Bazley's bounds for two particles on a 4-sphere, with van der Waals repulsion

Two spin-½ fermions on the surface of a 4-sphere in ℝ⁵ have H = −½(∇₁² + ∇₂²) + V, with V = 50/r⁶ along the chord r, for unit radius. E is the second level of symmetry ¹Fᵉ, whose states are functions of r times (ζ₁z₂ − ζ₂z₁)(ζ₁² − ζ₂²), with ζ = x + iy.

Bounds are rounded outwards (lower ones down, upper ones up). Gaps come from the printed numbers.

Write the state as f(r) times the free state with orbital momenta 1 and 3. On f, H = 11 + K + V, and means ⟨…⟩ have the weight r⁷(4 − r²)³ on [0, 2]. Here Krᵏ = ¼k(k + 14) rᵏ − k(k + 6) rᵏ⁻², so Kr² = −16 + 8r². ⟨Krᵏ⟩ = 0 gives ⟨r⁻⁶⟩ = 35/64, ⟨r⁻⁴⟩ = 7/16, ⟨r⁻²⟩ = 7/12, ⟨r²⟩ = 2, ⟨r⁴⟩ = 40/9, ⟨r⁶⟩ = 32/3, ⟨r⁸⟩ = 896/33 and ⟨r¹⁰⟩ = 7168/99.

K has eigenfunctions f₀ = 1 and f₁ = 1 − (1/2)r², at 0 and 8, and ⟨f₁²⟩ = ⟨1 − r² + (1/4)r⁴⟩ = 1 − 2 + 10/9 = 1/9. If P projects on the first n, Schwarz's inequality gives Bazley's V ≥ P(PV⁻¹P)⁻¹P. K plus this smaller operator is an n × n matrix with all other levels untouched, so its levels are lower bounds. V⁻¹ = r⁶/50 needs
⟨f₀|r⁶|f₀⟩ = ⟨r⁶⟩ = 32/3
⟨f₀|r⁶|f₁⟩ = ⟨r⁶ − (1/2)r⁸⟩ = 32/3 − 448/33 = −32/11
⟨f₁|r⁶|f₁⟩ = ⟨r⁶ − r⁸ + (1/4)r¹⁰⟩ = 32/3 − 896/33 + 1792/99 = 160/99.
Normalized, V⁻¹ ≈ [[0.2133, −0.1745], [−0.1745, 0.2909]], which is inverted before rounding.
For n = 2, inverting and adding K gives [[9.208, 5.525], [5.525, 14.752]], with second eigenvalue 11.98 + √(2.772² + 5.525²) ≈ 18.161. Merging all its eigenvalues, 5.799 and 18.161, with the untouched 18, 30, … leaves E − 11 ≥ 18.000.

From above, ⟨1/r⁶ − (1/2)/r⁴⟩ = 35/64 − 7/32 = 21/64 and ⟨1/r⁶ − 1/r⁴ + (1/4)/r²⟩ = 35/64 − 7/16 + 7/48 = 49/192 give the Ritz matrix [[27.344, 49.219], [49.219, 122.844]], with second eigenvalue 75.094 + √(47.75² + 49.219²) ≈ 143.669. Here are the bounds on E − 11, with gaps relative to V's shift of this level, about 10.8.
n | lower | upper | gap
2 | 18.000 | 143.669 | 1164%
3 | 18.058 | 24.229 | 57%
4 | 18.548 | 18.886 | 3.1%
8 | 18.7577 | 18.7609 | 0.030%
16 | 18.7597568 | 18.7597601 | 3.1×10⁻⁵%
32 | 18.75975788264 | 18.75975788273 | 8.3×10⁻¹⁰%
Altogether 29.75975788264 ≤ E ≤ 29.75975788273.